Energy bounds for the spin-½ Ising–XX chain with random bonds

An infinite chain has spins Sₙ of length ½ (ħ = 1). A bond of type A adds 0.75 SᶻₙSᶻₙ₊₁ to H, and one of type B adds SˣₙSˣₙ₊₁ + SʸₙSʸₙ₊₁. Each bond is independently A with probability 1/3. Bound the ground-state energy per site, e.

Bounds are rounded outwards (lower ones down, upper ones up). Gaps and percentages come from the printed numbers.

Share each term equally among the windows of three spins that hold it. H is the sum of the windows' operators, so e is at least the mean of their lowest levels.

bonds | frequency | operator | lowest level
AA | 1/9 | 0.375 Sᶻ₁Sᶻ₂ + 0.375 Sᶻ₂Sᶻ₃ | −0.1875
AB | 2/9 | 0.375 Sᶻ₁Sᶻ₂ + 0.5 (Sˣ₂Sˣ₃ + Sʸ₂Sʸ₃) | −√73/32 ≈ −0.2670
BA | 2/9 | 0.5 (Sˣ₁Sˣ₂ + Sʸ₁Sʸ₂) + 0.375 Sᶻ₂Sᶻ₃ | −√73/32 ≈ −0.2670
BB | 4/9 | 0.5 (Sˣ₁Sˣ₂ + Sʸ₁Sʸ₂) + 0.5 (Sˣ₂Sˣ₃ + Sʸ₂Sʸ₃) | −√2/4 ≈ −0.3536

So e ≥ −0.2967.

On four spins equal shares give −0.3003. Shares may depend on the word, if they still add up along the chain. These optimized and rounded ones do better:

bonds | frequency | operator | lowest level
AAA | 1/27 | 0.75 Sᶻ₂Sᶻ₃ | −0.1875
AAB | 2/27 | 0.5 Sᶻ₂Sᶻ₃ + 0.25 (Sˣ₃Sˣ₄ + Sʸ₃Sʸ₄) | −√2/8 ≈ −0.1768
ABA | 2/27 | 0.25 Sᶻ₁Sᶻ₂ + 0.5 (Sˣ₂Sˣ₃ + Sʸ₂Sʸ₃) + 0.25 Sᶻ₃Sᶻ₄ | −√5/8 ≈ −0.2795
ABB | 4/27 | 0.25 Sᶻ₁Sᶻ₂ + 0.5 (Sˣ₂Sˣ₃ + Sʸ₂Sʸ₃) + 0.25 (Sˣ₃Sˣ₄ + Sʸ₃Sʸ₄) | −0.3004
BAA | 2/27 | 0.25 (Sˣ₁Sˣ₂ + Sʸ₁Sʸ₂) + 0.5 Sᶻ₂Sᶻ₃ | −√2/8 ≈ −0.1768
BAB | 4/27 | 0.25 (Sˣ₁Sˣ₂ + Sʸ₁Sʸ₂) + 0.25 Sᶻ₂Sᶻ₃ + 0.25 (Sˣ₃Sˣ₄ + Sʸ₃Sʸ₄) | −√17/16 ≈ −0.2577
BBA | 4/27 | 0.25 (Sˣ₁Sˣ₂ + Sʸ₁Sʸ₂) + 0.5 (Sˣ₂Sˣ₃ + Sʸ₂Sʸ₃) + 0.25 Sᶻ₃Sᶻ₄ | −0.3004
BBB | 8/27 | 0.25 (Sˣ₁Sˣ₂ + Sʸ₁Sʸ₂) + 0.5 (Sˣ₂Sˣ₃ + Sʸ₂Sʸ₃) + 0.25 (Sˣ₃Sˣ₄ + Sʸ₃Sʸ₄) | −√2/4 ≈ −0.3536

So e ≥ −0.2858.

From above, cut the chain into blocks in symmetrized ground states, so that cut bonds average to zero. For example, open blocks have ground energies −0.188 for A, −0.500 for B, −0.563 for AAA, −0.722 for AAB, −0.625 for ABA, −0.826 for ABB, −1.017 for BAB and −1.118 for BBB. Cuts chosen from left to right, each after seeing the bonds of the longest allowed block and the next bond, give e ≤ −0.209 for blocks of up to 2 spins, −0.239 for 4, −0.250 for 6, −0.255 for 8 and −0.257 for 10.

In the optimized lower bounds below, each window may pass to the next any operator on their common spins, which can beat the shares printed above. A gap is the distance to −0.257, as a fraction of |e| ≈ 0.257.

spins | words | equal shares | gap | optimized | gap | time
3 | 4 | −0.2967 | 15% | −0.2967 | 15% | 0.1 s
4 | 8 | −0.3003 | 17% | −0.283 | 10% | 0.6 s
5 | 16 | −0.285 | 11% | −0.273 | 6.2% | 2 s
6 | 32 | −0.284 | 11% | −0.270 | 5.1% | 14 s

Hence −0.270 ≤ e ≤ −0.257. The lower bound comes from the optimized windows of six spins in this table, by a separate certificate that is not printed. As an uncertified estimate, a matrix-product state on a typical sample of 1500 bonds has −0.263 per site, which suggests that roughly 46% of this gap is the upper bound's.